Sum-rule bounds on the frontier π polarizability of phthalic anhydride

Phthalic anhydride, C₈H₄O₃, has the SMILES O=C1OC(=O)c2ccccc12, whose order numbers its heavy atoms. It is held planar, with these (y, z) in Å and their images under y → −y: O1 (−2.25, 2.37), C2 (−1.15, 1.90), O3 (0, 2.70), C6 (0.70, 0.49), C7 (1.43, −0.69), C8 (0.70, −1.89). Hydrogens lie on the outer bisectors, with C–H = 1.09 Å. Ĥ is the Coulomb Hamiltonian of 8 of its 12 valence π electrons (68 electrons in all are frozen) in 9 orbitals: π₃² π₄² π₅² π₆² of Hartree–Fock (RHF) in 6-31G, and the 5 virtual π combinations closest to the STO-3G space. Its rounded integrals define a finite-basis problem, not the continuum one. Energies are in Eh, with totals counted from E(RHF) = −529.652 Eh. The Fock levels are π₃ −0.556 (16% each on C11 and C6), π₄ −0.487 (36% on O3), π₅ −0.394 (25% each on C8 and C9), π₆ −0.390 (31% each on C10 and C7), π₇ 0.085, π₈ 0.147 (28% each on C10 and C7), π₉ 0.250 (22% each on C8 and C9), π₁₀ 0.279 (23% each on C2 and C4) and π₁₁ 0.425 (19% each on C11 and C6). Percentages are uncertified weights of orbitals on atoms and, below, of vectors in excitations i → a of the RHF determinant (only the largest are listed).

ψ is the lowest of 2676 ¹A₁ states (in C₂v). An excited state n, at ω above it, has strength s = |⟨n|Y|ψ⟩|², where Y sums the electrons' coordinates. Bound α_yy = 2Σs/ω, and likewise α_zz, in atomic units, from the sums m_k = Σsωᵏ, which are expectation values in ψ, and a sharp floor under ω. Bounds are rounded outwards. Widths are taken from the printed bounds; other table entries, intermediate steps and diagnostics use unrounded values.

Y takes ψ into 2616 excited ¹B₂ states, as 30% π₅ → π₇, 16% π₄ → π₇ and 13% π₆ → π₈. The lowest (68% π₅ → π₇) has ω ≥ Δ = 0.295. Both ψ and Δ come from an untimed diagonalization, and are then verified. The sums are m₀ = 8.77631, m₁ = 3.88772, m₂ = 1.83410 and m₃ = 0.953079. Putting every ω at Δ gives Unsöld's α_yy ≤ 2m₀/Δ = 17.553/0.295 ≈ 59.6. The mean is a₁ = m₁/m₀ = 0.44298, so by convexity α_yy ≥ 17.553/0.44298 ≈ 39.6. With the variance b₁² = m₂/m₀ − a₁² ≈ 0.01275, the worst case is a 2×2 matrix with elements a₁, b₁ and a* that has one level at Δ. That needs a* = 0.295 + 0.01275/(0.44298 − 0.295) ≈ 0.3812, so α_yy ≤ 17.553/(0.44298 − 0.01275/0.3812) ≈ 42.9. From m₃ the true element is a₂ ≈ 0.8133, and 17.553/(0.44298 − 0.01275/0.8133) ≈ 41.07 is a lower bound again. In general the sums through m_2k fix k Lanczos steps, and α_yy = 2m₀/(a₁ − b₁²/(a₂ − b₂²/…)). As the derivatives of 1/ω alternate in sign, this is too low when cut off after a_k (Gauss), and too high when closed by the a* that puts a pole at Δ (Radau):
k | a_k | b_k | a* | α_yy ≥ | ≤ | width/middle
1 | 0.4430 | 0.1129 | 0.3812 | 39.6 | 42.9 | 8.0%
2 | 0.8133 | 0.3518 | 0.5813 | 41.07 | 41.62 | 1.3%
3 | 0.9141 | 0.3720 | 0.7107 | 41.38 | 41.49 | 0.27%
4 | 1.268 | 0.5125 | 0.7660 | 41.432 | 41.456 | 0.058%
5 | 1.315 | 0.6241 | 1.005 | 41.4437 | 41.4504 | 0.016%

The 5 steps take 32 ms. At k = 2, Gauss puts the rounded strengths 8.135 at 0.411 and 0.642 at 0.845, and Radau 1.653 at 0.295, 6.943 at 0.462 and 0.180 at 1.081. The uncertified spectrum's main lines are 0.617 at 0.296 (68% π₅ → π₇), 3.35 at 0.382 (53% π₄ → π₇) and 2.33 at 0.462 (45% π₆ → π₁₀). Radau's pole at Δ gives 27% of its bound, and the real level 10% of α_yy. The upper side has 32% of the unrounded slack. The oscillator strengths sum to 2m₁ = 7.78, against 8 active electrons.

Z takes ψ into 2675 excited ¹A₁ states, as 42% π₅ → π₈, 37% π₆ → π₇ and 4.6% π₆ → π₉. The lowest (43% π₆ → π₇) has ω ≥ Δ = 0.221. Here m₀ = 6.872, so α_zz ≤ 13.74/0.221 ≈ 62.2, and then:
k | a_k | b_k | a* | α_zz ≥ | ≤ | width/middle
1 | 0.3789 | 0.08967 | 0.2719 | 36.2 | 39.4 | 8.5%
2 | 0.7568 | 0.3167 | 0.4279 | 37.31 | 37.81 | 1.3%
3 | 0.9222 | 0.4192 | 0.5766 | 37.50 | 37.62 | 0.32%
4 | 1.214 | 0.5840 | 0.7562 | 37.541 | 37.576 | 0.093%

By each table's last row, the difference α_yy − α_zz lies in [3.8677, 3.9094], and its sign is settled at k = 1. At a frequency ν < 0.295, 2/ω becomes 1/(ω − ν) + 1/(ω + ν). At k = 5, the ν² coefficient of α_yy lies in [255.9, 257.1], and α_yy(ν) in:
ν | k = 1 | k = 2 | k = 5
0.088 | [41.2, 45.6] | [42.99, 43.86] | [43.538, 43.557]
0.18 | [47.4, 58.6] | [50.5, 53.7] | [52.18, 52.39]
0.27 | [63.0, 163.3] | [71.2, 115.2] | [81.9, 92.9]